Effective mass along ∇x from the ground state's density, in an oblique lattice with plane group p2

In the infinite continuum, H = −∇² + (∇²√ρ)/√ρ has ground state √ρ, where

ρ = 1 + 0.5 C₁ + 0.35 C₂
C₁ = cos y
C₂ = cos(x − y)

The coordinates are the phases of the reciprocal basis vectors, in which ∇² = ∂x² + 0.5∂x∂y + 1.5∂y². For small k along ∇x the lowest band is φ|k|². Bound φ = m/m*, which is also a mean-field condensate's superfluid fraction at this density.

Bounds are rounded outwards (lower ones down, upper ones up). Percentages come from the printed numbers.

For periodic u, the state √ρ exp(iκ(x + u)) has energy κ²J, where J = ⟨ρ|∇(x + u)|²⟩ is a mean over the cell. The best u is exact to order κ², so φ = min J. Term by term, 0.15 ≤ ρ ≤ 1.85, so φ ≥ 0.15. By Cauchy–Schwarz, any conserved current also gives a lower bound. A uniform one gives φ ≥ 1/⟨1/ρ⟩ ≥ 0.73. At fixed x, ρ averages to 1, so no u(x) improves on φ ≤ 1.

Any u has a residual r = ∇·ρ∇(x + u), and correcting it would lower J by exactly ⟨r (−∇·ρ∇)⁻¹ r⟩. Replacing ρ there by its extremes puts the minimum between J − R/0.15 and J − R/1.85, where R = ⟨r (−∇²)⁻¹ r⟩. These six waves are needed, with −∇²f = tf:

wave | t | mean square
f₁ = sin y | 1.5 | 1/2
f₂ = sin(x − y) | 2 | 1/2
f₃ = sin x | 1 | 1/2
f₄ = sin(x − 2y) | 6 | 1/2
f₅ = sin 2y | 6 | 1/2
f₆ = sin(2x − 2y) | 8 | 1/2

∇x·∇C₁ = −0.25 f₁ and ∇x·∇C₂ = −0.75 f₂. So u = 0 has r = −0.125 f₁ − 0.2625 f₂ and R = 0.125²×(1/2)/1.5 + 0.2625²×(1/2)/2 ≈ 0.022435, giving 0.850 ≤ φ ≤ 0.988. Next vary u in f₁ and f₂.

−∇·(C₁∇f₁) = (3/2) f₅
−∇·(C₂∇f₁) = (1/8) f₃ − (11/8) f₄
−∇·(C₁∇f₂) = (3/8) f₃ + (13/8) f₄
−∇·(C₂∇f₂) = 2 f₆

With coefficients c₁ and c₂, J = 1 + 0.125 c₁ + 0.2625 c₂ + 0.75 c₁² + c₂². Near its minimum, u = −0.08 f₁ − 0.13 f₂ has J ≈ 0.97758 and
r = −0.005 f₁ − 0.0025 f₂ + 0.027875 f₃ + 0.067125 f₄ + 0.06 f₅ + 0.091 f₆.
Then R ≈ 0.00159 (its largest parts being 33% from f₆, 24% from f₃ and 24% from f₄), so 0.9669 ≤ φ ≤ 0.9768. The best u has the symmetry of ∇x·∇ρ, and all such waves up to a cutoff give:

symmetrized waves in u | J ≤ | φ ≥ | φ ≤ | width/(1 − φ) | time
3 with t ≤ 2 | 0.9772 | 0.9685 | 0.9765 | 33% | 0.9 ms
8 with t ≤ 6 | 0.9764 | 0.9718 | 0.9760 | 17% | 0.5 ms
18 with t ≤ 13.5 | 0.97562 | 0.97462 | 0.97554 | 3.7% | 5 ms
40 with t ≤ 31 | 0.975405 | 0.975347 | 0.975401 | 0.22% | 1 ms
88 with t ≤ 69 | 0.9753906 | 0.9753876 | 0.9753904 | 0.011% | 6 ms
194 with t ≤ 146 | 0.97538980 | 0.97538974 | 0.97538980 | 0.00024% | 3 ms

So 1.02523114 ≤ m*/m ≤ 1.02523121. Second order in ρ − 1 gives 1 − 0.022435, which is provably too high, by about 8.8% of 1 − φ. Along ∇y, φ lies in [0.8156, 0.8157], so that direction is heavier.

Changing the modulation gives:

ρ | second order | certified φ
1 + 0.25 C₁ + 0.175 C₂ | 0.9944 | [0.9942, 0.9943]
1 + 0.35 C₂ | 0.9828 | [0.9822, 0.9823]
1 + 0.5 C₁ | 0.9948 | [0.9944, 0.9945]